A donor in a parabolic dot

The confinement has ω_x = 0.1, ω_y = 0.25 and ω_z = 2. In effective atomic units and without spin, H = ½p² + 0.005x² + 0.03125y² + 2z² − 1/r. Enclose E, the lowest level with odd parity under x → −x, odd parity under y → −y and even parity under z → −z, in the 3D continuum.

Bounds, including intermediate ones, are rounded outwards (lower ones down, upper ones up). Gaps and percentages come from the printed numbers.

Expanded, H = H₀ − 1/r with H₀ = ½p² + 0.005x² + 0.03125y² + 2z². Its normal modes have Ω = 0.1 along x, with one quantum of 0.1 for the odd parity; Ω = 0.25 along y, with one quantum of 0.25 for the odd parity; Ω = 2 along z. So its spectrum in the sector starts at E₀ = 1.525.

Dropping the harmonic terms leaves the Coulomb level n = 3, so E ≥ −1/18. Giving 0.125p² to the attraction puts its level n = 3 at −(1/18)/0.25. Then H₀ − 0.125p² starts at 1.525·√0.75 ≥ 1.3206. Together, E ≥ 1.0983. From above, the trial function r² e^(−λr) with nℓ, abs(m) = 3d, 2 has ⟨H⟩ = 0.5λ² − (1/3)λ + 4.2175/λ², and λ = 1.8 gives E ≤ 2.3217.

To prove E ≥ ε, show that H − ε has no negative eigenvalue. For a share t of the kinetic energy, write H − ε = [t(p² + λ²)/2 − 1/r] + W. The bracket is diagonal in the Sturmians, which are Coulomb functions with the common exponent λ and ⟨1/r⟩ = 1. Its entries are tλn − 1, with n = radial nodes + ℓ + 1, so only the first few are negative. If W ≥ 0, then W ≥ WP(PWP)⁻¹PW for any projector P (Aronszajn), and with P on a few Sturmians that leaves a finite matrix. For one function φ, with w = ⟨s, Wφ⟩ on each Sturmian s, the determinant changes sign, so that one negative eigenvalue is lifted, if ⟨φ, Wφ⟩ + Σw²/(tλn − 1) < 0. Sturmians left out of a table have w = 0.

Take t = 0.121, λ = 2.2 and ε = 1.13. Then H₀ − 0.0605p² starts at 1.525·√0.879 ≥ 1.4297. That is at least ε + tλ²/2 = 1.42282, so W ≥ 0. For the single Sturmian φ with nℓ, abs(m) = 3d, 2,
  Wφ = [5.8014/r − 3.55 + 0.005x² + 0.03125y² + 2z²]φ.
The table has each operator's element between s and φ at λ = 1. By scaling, w is their sum with the weights −3.55/2.2 ≈ −1.6136, 0.005/2.2³ ≈ 4.6957e-4, 0.03125/2.2³ ≈ 0.0029348 and 2/2.2³ ≈ 0.18783, plus 5.8014 for s = φ.
s (nℓ, abs(m)) | overlap | x² | y² | z² | w | tλn − 1 | w²/(tλn − 1)
3d, 2 | 3 | 18 | 18 | 6 | 2.149 | −0.2014 | −22.93
4d, 2 | −√6/2 | −9√6 | −9√6 | −3√6 | 0.5209 | 0.0648 | 4.187
5d, 2 | 0 | 18√21/7 | 18√21/7 | 6√21/7 | 0.7779 | 0.331 | 1.828
5g, 4 | 0 | 15 | −15 | 0 | −0.03698 | 0.331 | 0.0041
5g, 2 | 0 | −15√7/7 | −15√7/7 | 30√7/7 | 2.110 | 0.331 | 13.45
6d, 2 | 0 | −9√14/14 | −9√14/14 | −3√14/14 | −0.1588 | 0.5972 | 0.04223
6g, 4 | 0 | −3√10/2 | 3√10/2 | 0 | 0.01169 | 0.5972 | 2.3e-4
6g, 2 | 0 | 3√70/14 | 3√70/14 | −3√70/7 | −0.6674 | 0.5972 | 0.7459
The last column and ⟨φ, Wφ⟩ = 2.149 add up to −0.52 < 0. That lifts the bracket's only negative entry, so E ≥ 1.13.

Now P takes all Sturmians with n ≤ N. The upper bound is Rayleigh–Ritz's in the same shells, with its own λ, and both are checked in interval arithmetic.
N | functions | λ | t | lower | upper | gap/binding | seconds, given λ
3 | 1 | 2.1 | 0.13 | 1.13 | 2.4 | 4.5 | 0.01
4 | 2 | 1.7 | 0.162 | 1.16 | 2.21 | 3.7 | 0.01
5 | 5 | 2.4 | 0.095 | 1.177 | 1.65 | 1.7 | 0.01
7 | 14 | 2.4 | 0.089 | 1.199 | 1.42 | 0.78 | 0.01
9 | 30 | 3 | 0.059 | 1.213 | 1.325 | 0.40 | 0.01
12 | 70 | 2.5 | 0.076 | 1.228 | 1.279 | 0.18 | 0.03
16 | 168 | 3 | 0.0544 | 1.2373 | 1.2494 | 0.043 | 0.1
22 | 440 | 4 | 0.0324 | 1.2407 | 1.2422 | 0.0053 | 0.9
The binding energy obeys 0.2828 ≤ E₀ − E ≤ 0.2843, and relative gaps use its lower end. The earlier lower bounds fall short of the best upper one by 459% (free atom), 51% (shared kinetic energy) and 40% (one-function projection).

Keeping only the lowest angular momenta, at N = 16 and the same λ, with t searched afresh:
max ℓ | its weight in ψ at N = 22 (uncertified) | lower | upper
2 | 0.6178 | 1.11 | 2.18
4 | 0.2372 | 1.176 | 1.61
6 | 0.0909 | 1.203 | 1.41
8 | 0.0344 | 1.219 | 1.321
10 | 0.0127 | 1.229 | 1.279

The best Ritz function's moments (uncertified), with the first trial's in brackets, are ⟨1/r⟩ ≈ 0.317 (0.600), ⟨x²⟩ ≈ 8.62 (1.85), ⟨y²⟩ ≈ 5.06 (1.85) and ⟨z²⟩ ≈ 0.250 (0.617).

Other levels, bounded the same way:
sector | level | lower | upper | level − E ≥ | ≤
even in x, even in y, even in z | 1 | 0.17343 | 0.17344 | −1.06877 | −1.06726
even in x, even in y, odd in z | 1 | 2.50897 | 2.50906 | 1.26677 | 1.26836
odd in x, even in y, even in z | 1 | 0.89130 | 0.89220 | −0.35090 | −0.34850

Varying a factor on the confining frequencies:
factor | E₀ | binding at least | at most
0.3 | 0.4575 | 0.17076 | 0.17104
0.7 | 1.0675 | 0.2418 | 0.2435
1 | 1.525 | 0.2828 | 0.2843
1.4 | 2.135 | 0.3268 | 0.3316